Ising model on the trillium lattice, with J₁, J₄ and h

The infinite trillium lattice has sites (2,1,−1), (0,0,0), (−1,2,1), (1,−1,2), repeated with periods (4,0,0), (0,4,0) and (0,0,4), with metric R² = x² + y² + z². Each site has a spin σ = ±1, and H = Σ J σᵢσⱼ − Σ h σᵢ, counting each pair once, with couplings labelled by symmetry class.

class | R² | example | pairs per site
1 | 6 | (2,1,−1) to (0,0,0) | 3
4 | 22 | (0,0,0) to (−3,3,2) | 3

Bound the ground-state energy per site, E₀, for (J₁, J₄, h) = (3, −1, 3), (3, 1, 16), (−4, 1, 2), (4, 1, 10), (3, 1, 1) and (12, 12, 47).

With spatial averages M = ⟨σ⟩ and C = ⟨σᵢσⱼ⟩, the energy per site is E = 3J₁C₁ + 3J₄C₄ − hM. An inequality that holds in every state of a small cluster can be averaged over all the cluster's symmetry images. That makes it a linear constraint on these moments in any configuration, periodic or not. Below, a, b, c, … are the values on a cluster's sites, in order, and brackets give the classes of their pairs. Each step adds a constraint that the last optimum violates, and minimizes E again. The steps were picked from a wider search, with the final certificate known.

For (3, −1, 3), E = −3M + 9C₁ − 3C₄. Term by term, E ≥ −15 at the moments (M, C₁, C₄) = (1, −1, 1).
On the pair a (2,1,−1), b (0,0,0) [in class 1], L₁ = ⟨(1−a)(1−b)⟩ = 1 − 2M + C₁ ≥ 0. It was −2 at the last optimum; now linear programming gives E ≥ −12 at (0, −1, 1).
On the equilateral triangle a (−2,1,−1), b (0,0,0), c (−1,2,1) [all pairs in class 1], ⟨(a+b+c)²⟩ = 3 + 6C₁ ≥ 1, as the sum is odd, so L₂ = 1 + 3C₁ ≥ 0. It was −2; now E ≥ −7 at (1/3, −1/3, 1).
On a (0,0,0), b (−2,1,−1), c (1,3,2), d (4,0,0), e (2,−3,3) [ab in class 1; bc, cd, de, ea in 4], one of a ≠ b, b = c, c = d, d = e, e = a must fail. Their failure rates obey (1 + C₁)/2 + 4(1 − C₄)/2 ≥ 1, or L₃ = 3 + C₁ − 4C₄ ≥ 0. It was −4/3; now E ≥ −6 at (1/3, −1/3, 2/3).
On a (3,2,−3), b (1,−1,−2), c (0,0,0), d (4,0,0), e (0,4,0), f (1,3,2), add these lines, whose means follow the arrows:
  a + d − (b + c + e + f) → −2M
  bc + ef → 2C₁
  −(ac + ae + df) → −3C₄
  ad + cf − (ab + bd) → 0, in a further class 2, with R² = 14
  ce − cd → 0, in a further class 3, with R² = 16
  be − af → 0, in a further class 5, with R² = 30
  bf − de → 0, in a further class 6, with R² = 32
Over 2⁶ states the least sum is −3, so L₄ = 3 − 2M + 2C₁ − 3C₄ ≥ 0. It was −1/3; now E ≥ −17/3 at (1/3, −1/3, 5/9).
The certificate is E + 17/3 = (1/2)L₁ + (13/6)L₂ + L₄, in which no term is negative. From above, a search of periodic cells suggests σ = −1 only where z ≡ 0 mod 3 (12-site cell). Per cell 24 of 36 and 8 of 36 pairs are antiparallel, which matches the optimum, so E₀ = −17/3.
Relative to the ordering energy (a uniformly random configuration’s energy minus this one’s), 17/3, the gap went 165%, 112%, 24%, 5.9%, 0, and dropping one constraint reopens it to 12% (L₁), 76% (L₂) or 5.9% (L₄). For general couplings the multipliers are (2J₄ + h)/2 on L₁, (6J₁ + 2J₄ − h)/6 on L₂ and −J₄ on L₄. Varying h alone, the proof holds for 2 ≤ h ≤ 16. Above 16 the structure is beaten by σ = +1 everywhere, with moments (1, 1, 1).

For (3, 1, 16), E = −16M + 9C₁ + 3C₄. With L₁ to L₄, E ≥ −34/3 at (1/3, −1/3, −1).
On (2,1,−1), (0,0,0), (−1,−2,1) [ab, bc in 1; ac in 4], (a+b+c)² ≥ 1 gives L₅ = 1 + 2C₁ + C₄ ≥ 0. It was −2/3; now E ≥ −11 at (1/2, 0, −1).
On (0,0,0), (−3,3,2) [in class 4], L₆ = ⟨(1−a)(1−b)⟩ = 1 − 2M + C₄ ≥ 0. It was −1; now E ≥ −28/3 at (1/3, −1/3, −1/3).
On a (2,1,−1), b (0,0,0), c (4,0,0), d (3,2,1), e (1,−1,2), f (1,3,2), g (2,1,3), add:
  −4(a + c + d + f + g) → −20M
  3(cd + df) + 2(ac + ad + dg + fg) + be → 15C₁
  3cf → 3C₄
  2(af + cg) − (bd + bf + ce + de) → 0, in class 2
  2ag − (bc + ef) → 0, in class 3
Over 2⁷ states the least sum is −10, so L₇ = 10 − 20M + 15C₁ + 3C₄ ≥ 0. It was −8/3; now E ≥ −8 at (1/2, 0, 0).
The certificate is E + 8 = (3/2)L₁ + (3/2)L₆ + (1/2)L₇. Take σ = −1 only where x ≡ 3 mod 4 (4-site cell). Per cell 6 of 12 and 6 of 12 pairs are antiparallel, which matches the optimum, so E₀ = −8.
Relative to the ordering energy, 8, the gap went 42%, 38%, 17%, 0, and dropping one constraint reopens it to 6.5% (L₁), 30% (L₆) or 17% (L₇). As M = 1/2 − (15/16)L₁ − (3/16)L₆ + (1/16)L₇, any configuration within ε of E₀ has 1/2 − (5/8)ε ≤ M ≤ 1/2 + (1/8)ε.

For (−4, 1, 2), E = −2M − 12C₁ + 3C₄. With L₁ to L₇, E ≥ −15 at (0, 1, −1).
On the sites of L₅, (a−b+c)² ≥ 1 gives L₈ = 1 − 2C₁ + C₄ ≥ 0. It was −2; now E ≥ −11 at (1, 1, 1).
The certificate is E + 11 = L₆ + 2L₈ + 8(1 − C₁). Take σ = +1 everywhere. Per cell 0 of 12 and 0 of 12 pairs are antiparallel, which matches the optimum, so E₀ = −11.
Relative to the ordering energy, 11, the gap went 36%, 0, and dropping one constraint reopens it to 36% (L₈). Dropping just L₆ costs nothing. For general couplings the multipliers are h/2 on L₆, (6J₄ − h)/2 on L₈ and h − 3J₁ − 6J₄ on (1 − C₁). Varying h alone, the proof holds for 0 ≤ h ≤ 6.

For (4, 1, 10), E = −10M + 12C₁ + 3C₄. With L₁ to L₈, E ≥ −7 at (1/5, −1/3, −1/3).
On the tetrahedron a (0,0,0), b (3,2,1), c (1,3,2), d (2,1,3) [bc, bd, cd in 1; ab, ac, ad in 2], ⟨(b+c+d−a−1)²⟩ = 5 − 4M + 6C₁ − 6C₂ ≥ 1, so 2 − 2M + 3C₁ − 3C₂ ≥ 0. On the tetrahedron a (−2,1,−1), b (0,0,0), c (−1,2,1), d (1,−1,2) [ab, ac, bc, bd in 1; cd in 2; ad in 4], ⟨(a+b+c+d−1)²⟩ = 5 − 8M + 8C₁ + 2C₄ + 2C₂ ≥ 1, so 2 − 4M + 4C₁ + C₄ + C₂ ≥ 0. Adding these two with weights 1 and 3 cancels C₂ and leaves L₉ = 8 − 14M + 15C₁ + 3C₄ ≥ 0. It was −4/5; now E ≥ −149/23 at (5/23, −5/23, −13/23).
On a (2,1,−1), b (0,0,0), c (4,0,0), d (4,4,0), e (3,2,1), f (1,−1,2), g (1,3,2), k (5,3,2), l (2,1,3), add:
  −2(a + c + d + g + k + l) − 4e → −16M
  7(ce + eg) + 4(ae + de + ek + el) + 3bf + 2(ac + dk + gl) → 39C₁
  5cg + 2(ak + dl) → 9C₄
  2(ad + ag + ck + cl + dg + kl) − 3(be + bg + cf + ef) → 0, in class 2
  2(al + cd + gk) − 3(bc + fg) → 0, in class 3
Over 2⁹ states the least sum is −16, so L₁₀ = 16 − 16M + 39C₁ + 9C₄ ≥ 0. It was −24/23; now E ≥ −121/19 at (5/19, −11/57, −9/19).
On the sites of L₁₀, add:
  −4(a + c + d + e + g + k + l) → −28M
  5(ce + eg) + 3bf + 2(ac + ae + de + dk + ek + el + gl) → 27C₁
  5cg + 2(ak + dl) → 9C₄
  2(ad + ag + ck + cl + dg + kl) − 3(be + bg + cf + ef) → 0, in class 2
  2(al + cd + gk) − 3(bc + fg) → 0, in class 3
Over 2⁹ states the least sum is −16, so L₁₁ = 16 − 28M + 27C₁ + 9C₄ ≥ 0. It was −16/19; now E ≥ −25/4 at (1/4, −1/4, −1/4).
The certificate is E + 25/4 = (11/32)L₉ + (5/64)L₁₀ + (9/64)L₁₁. Take σ = −1 only at (0,0,0), (4,0,0), (−1,−2,1), (1,3,2), (−2,1,3), (0,0,4), with periods (4,4,4), (4,−4,4), (−4,4,4) (16-site cell). Per cell 30 of 48 and 30 of 48 pairs are antiparallel, which matches the optimum, so E₀ = −25/4.
Relative to the ordering energy, 25/4, the gap went 12%, 3.7%, 1.9%, 0, and dropping one constraint reopens it to 1.8% (L₉), 2.9% (L₁₀) or 1.9% (L₁₁). The simpler choice of σ = −1 only where z ≡ 0 mod 3 (12-site cell) has moments (1/3, −1/3, 5/9), so the certificate's nonzero terms are L₁₀ = 8/3 and L₁₁ = 8/3, and it lies (5/64)·(8/3) + (9/64)·(8/3) = 7/12 above the lower bound.

For (3, 1, 1), E = −M + 9C₁ + 3C₄. With L₁ to L₁₁, E ≥ −4 at (0, −1/3, −1/3).
The certificate is E + 4 = (9/16)L₂ + (39/16)L₅ + (1/16)L₁₀. Take σ = −1 only where z ≡ 1 mod 2 (4-site cell). Per cell 8 of 12 and 8 of 12 pairs are antiparallel, which matches the optimum, so E₀ = −4.
Relative to the ordering energy, 4, dropping one constraint reopens the gap to 19% (L₂), 41% (L₅) or 3.6% (L₁₀). As C₄ = −1/3 − (2/3)L₂ + L₅, any configuration within ε of E₀ has −1/3 − (32/27)ε ≤ C₄ ≤ −1/3 + (16/39)ε.

For (12, 12, 47), E = −47M + 36C₁ + 36C₄. With L₁ to L₁₁, E ≥ −1409/37 at (7/37, −7/37, −23/37).
On a cluster of 13 sites, optimized weights (not listed), checked on all 2¹³ states, give L₁₂ = 92 − 124M + 123C₁ + 93C₄ ≥ 0. It was −464/37; now E ≥ −6599/185 at (1/185, 1/185, −183/185).
On a (−2,1,−1), b (0,0,0), c (4,0,0), d (1,−1,2), e (1,3,2), f (2,−3,3), add:
  −(a + b + d + f) → −4M
  ab + bd + df → 3C₁
  ad + ae + bf + ce + cf → 5C₄
Over 2⁶ states the least sum is −4, so L₁₃ = 4 − 4M + 3C₁ + 5C₄ ≥ 0. It was −176/185; now E ≥ −787/23 at (5/23, −7/69, −13/23).
The certificate is E + 787/23 = (106/23)L₆ + (47/184)L₁₂ + (281/184)L₁₃. Take σ = −1 only where z ≡ 0, 1 mod 5 (20-site cell). Per cell 32 of 60 and 48 of 60 pairs are antiparallel, and the moments are (1/5, −1/15, −3/5), so −787/23 ≤ E₀ ≤ −167/5. The gap, (47/184)·(16/5) = 94/115, comes from L₁₂ = 16/5. The search did not close it.
Relative to the ordering energy, 167/5, the gap went 14%, 6.8%, 2.4%, and dropping one constraint widens it to 9.5% (L₆), 7.0% (L₁₂) or 6.8% (L₁₃). The simpler choice of σ = −1 only where z ≡ 0, 1, 5, 6, 7, 11, 12 mod 16 (16-site cell) has moments (1/8, 0, −2/3), so the certificate's nonzero terms are L₆ = 1/12, L₁₂ = 29/2 and L₁₃ = 1/6, and it lies (106/23)·(1/12) + (47/184)·(29/2) + (281/184)·(1/6) = 799/184 above the lower bound.

The searches whose results were kept took 2 s.